Completing the square for a cosh-type well on the line

(a) A particle on the line has H = −d²/dx² + V with V = cosh⁴x − 10 sech⁴x (ħ²/2m = 1). E₀ is its lowest energy. Bound E₀ from below by factorizing H, and from above by a trial state.
(b) As in (a), with V = 4 cosh⁴x − 10 sech⁴x.

Bounds are rounded outwards (lower ones down, upper ones up). Gaps, and the percentages by which bounds miss, come from the rounded numbers as printed.

(a) The ground state has no node, so work among even states. Put y = sech²x ∈ (0, 1], so that y′ = −2y tanh x, tanh²x = 1 − y and V = 1/y² − 10y².

For real W(x), integrating ‖ψ′ + Wψ‖² by parts gives H = A†A + U, with A = d/dx + W and U = V + W′ − W². As A†A ≥ 0, E₀ ≥ inf U, and a number lies under U if the difference can be written with no negative term.

With W = a tanh x, U = 1/y² − a² + (a² + a)y − 10y², and inf U is largest near a = 4.04. For W = (121/30) tanh x,
  W′ = 121y/30 and W² = 14641/900 − 14641y/900
  U = 1/y² − 14641/900 + 18271y/900 − 10y²
  y²(U + 149/30) = 1 − 10171y²/900 + 18271y³/900 − 10y⁴ = (1 − y)[10y(y − 2/3)² + (961/324)(y − 18/31)² + 134y²/2025] ≥ 0
so E₀ ≥ −149/30 > −4.967.

Upper bound. The mean energy of any trial state is at least E₀. The state ψ = (sech x)^a has ⟨yⁿ⁺¹⟩/⟨yⁿ⟩ = 2(a + n)/(2a + 2n + 1), and kinetic energy a²/(2a + 1). So ⟨H⟩ = a²/(2a + 1) + (2a − 1)(2a − 3)/(4(a − 1)(a − 2)) − 40a(a + 1)/((2a + 1)(2a + 3)), which has a minimum near a = 4.31, and a = 9/2 gives E₀ ≤ 81/40 + 48/35 − 33/4 = −1359/280 < −4.853.

A more flexible state does better. Take ψ = (1 − 3y/8)φ with φ = sech⁵x, so that ψ′/φ = (21y/8 − 5) tanh x. Averaging over the normalized φ², ⟨yⁿ⁺¹⟩/⟨yⁿ⟩ = 2(n + 5)/(2n + 11), so ⟨1/y²⟩ = 21/16, ⟨1/y⟩ = 9/8, ⟨y⟩ = 10/11, ⟨y²⟩ = 120/143, ⟨y³⟩ = 112/143 and ⟨y⁴⟩ = 1792/2431. Then
  norm = ⟨1 − 3y/4 + 9y²/64⟩ = 1 − 15/22 + 135/1144 = 499/1144
  kinetic = ⟨25 − 205y/4 + 2121y²/64 − 441y³/64⟩ = 25 − 1025/22 + 31815/1144 − 3087/572 = 941/1144
  potential = ⟨1/y² − 3/(4y) + 9/64 − 10y² + 15y³/2 − 45y⁴/32⟩ = 21/16 − 27/32 + 9/64 − 1200/143 + 840/143 − 2520/2431 = −458151/155584
and E₀ ≤ (941/1144 − 458151/155584)/(499/1144) < −4.865.

So −4.967 ≤ E₀ ≤ −4.865, a gap of 2.5% of the zero-point energy (4.13). Numerically (uncertified) E₀ ≈ −4.8706. On the same scale the lower bound misses it by 2.3%, and the upper bounds −4.853 and −4.865 by 0.43% and 0.14%. In the numerical state, ⟨A†A⟩ makes up 10% of E₀ + 149/30 and ⟨U + 149/30⟩ the other 90%.

(b) Put y = sech²x ∈ (0, 1], so that y′ = −2y tanh x, tanh²x = 1 − y and V = 4/y² − 10y².

With W = a tanh x, U = 4/y² − a² + (a² + a)y − 10y², and inf U is largest near a = 4.90. For W = (29/6) tanh x,
  W′ = 29y/6 and W² = 841/36 − 841y/36
  U = 4/y² − 841/36 + 1015y/36 − 10y²
  y²(U + 19/16) = 4 − 3193y²/144 + 1015y³/36 − 10y⁴ = (y − 9/10)²[y(367/36 − 10y) + 199/720] + 4(y − 97/100)² + 501/40000 ≥ 0
so E₀ ≥ −19/16 > −1.188.

With W = (a/y + b) tanh x, U = (4 − a²)/y² + (a² − 2ab + 2a)/y + 2ab − b² − a + (b² + b)y − 10y², and inf U is largest near a = 1.05 and b = 3.96. For W = (53/(50y) + 79/20) tanh x,
  W′ = 53/(25y) − 53/50 + 79y/20 and W² = 2809/(2500y²) + 9063/(1250y) + 14457/2000 − 6241y/400
  U = 7191/(2500y²) − 6413/(1250y) − 16577/2000 + 7821y/400 − 10y²
  y²(U + 99/100) = 7191/2500 − 6413y/1250 − 14597y²/2000 + 7821y³/400 − 10y⁴ = (1 − y)[(y − 3/4)²(17089/3585 + 10y) + (195223/286800)(y − 447/835)²] ≥ 0
so E₀ ≥ −99/100 = −0.99.

Upper bound. The state ψ = (sech x)^a has ⟨yⁿ⁺¹⟩/⟨yⁿ⟩ = 2(a + n)/(2a + 2n + 1), and kinetic energy a²/(2a + 1). So ⟨H⟩ = a²/(2a + 1) + (2a − 1)(2a − 3)/((a − 1)(a − 2)) − 40a(a + 1)/((2a + 1)(2a + 3)), which has a minimum near a = 5.59, and a = 11/2 gives E₀ ≤ 121/48 + 320/63 − 715/84 = −919/1008 < −0.911.

A more flexible state does better. Take ψ = (1 − y/2)φ with φ = sech⁷x, so that ψ′/φ = (9y/2 − 7) tanh x. Averaging over the normalized φ², ⟨yⁿ⁺¹⟩/⟨yⁿ⟩ = 2(n + 7)/(2n + 15), so ⟨1/y²⟩ = 143/120, ⟨1/y⟩ = 13/12, ⟨y⟩ = 14/15, ⟨y²⟩ = 224/255, ⟨y³⟩ = 1344/1615 and ⟨y⁴⟩ = 256/323. Then
  norm = ⟨1 − y + y²/4⟩ = 1 − 14/15 + 56/255 = 73/255
  kinetic = ⟨49 − 112y + 333y²/4 − 81y³/4⟩ = 49 − 1568/15 + 6216/85 − 27216/1615 = 721/969
  potential = ⟨4/y² − 4/y + 1 − 10y² + 10y³ − 5y⁴/2⟩ = 143/30 − 13/3 + 1 − 448/51 + 2688/323 − 640/323 = −9791/9690
and E₀ ≤ (721/969 − 9791/9690)/(73/255) = −2581/2774 < −0.930.

So −0.990 ≤ E₀ ≤ −0.930, a gap of 1.2% of the zero-point energy (5.06). Numerically (uncertified) E₀ ≈ −0.9385. On the same scale the lower bounds −1.188 and −0.990 miss it by 4.9% and 1.0%, and the upper bounds −0.911 and −0.930 by 0.54% and 0.17%. In the numerical state, and for the last W, ⟨A†A⟩ makes up 5% of E₀ + 99/100 and ⟨U + 99/100⟩ the other 95%.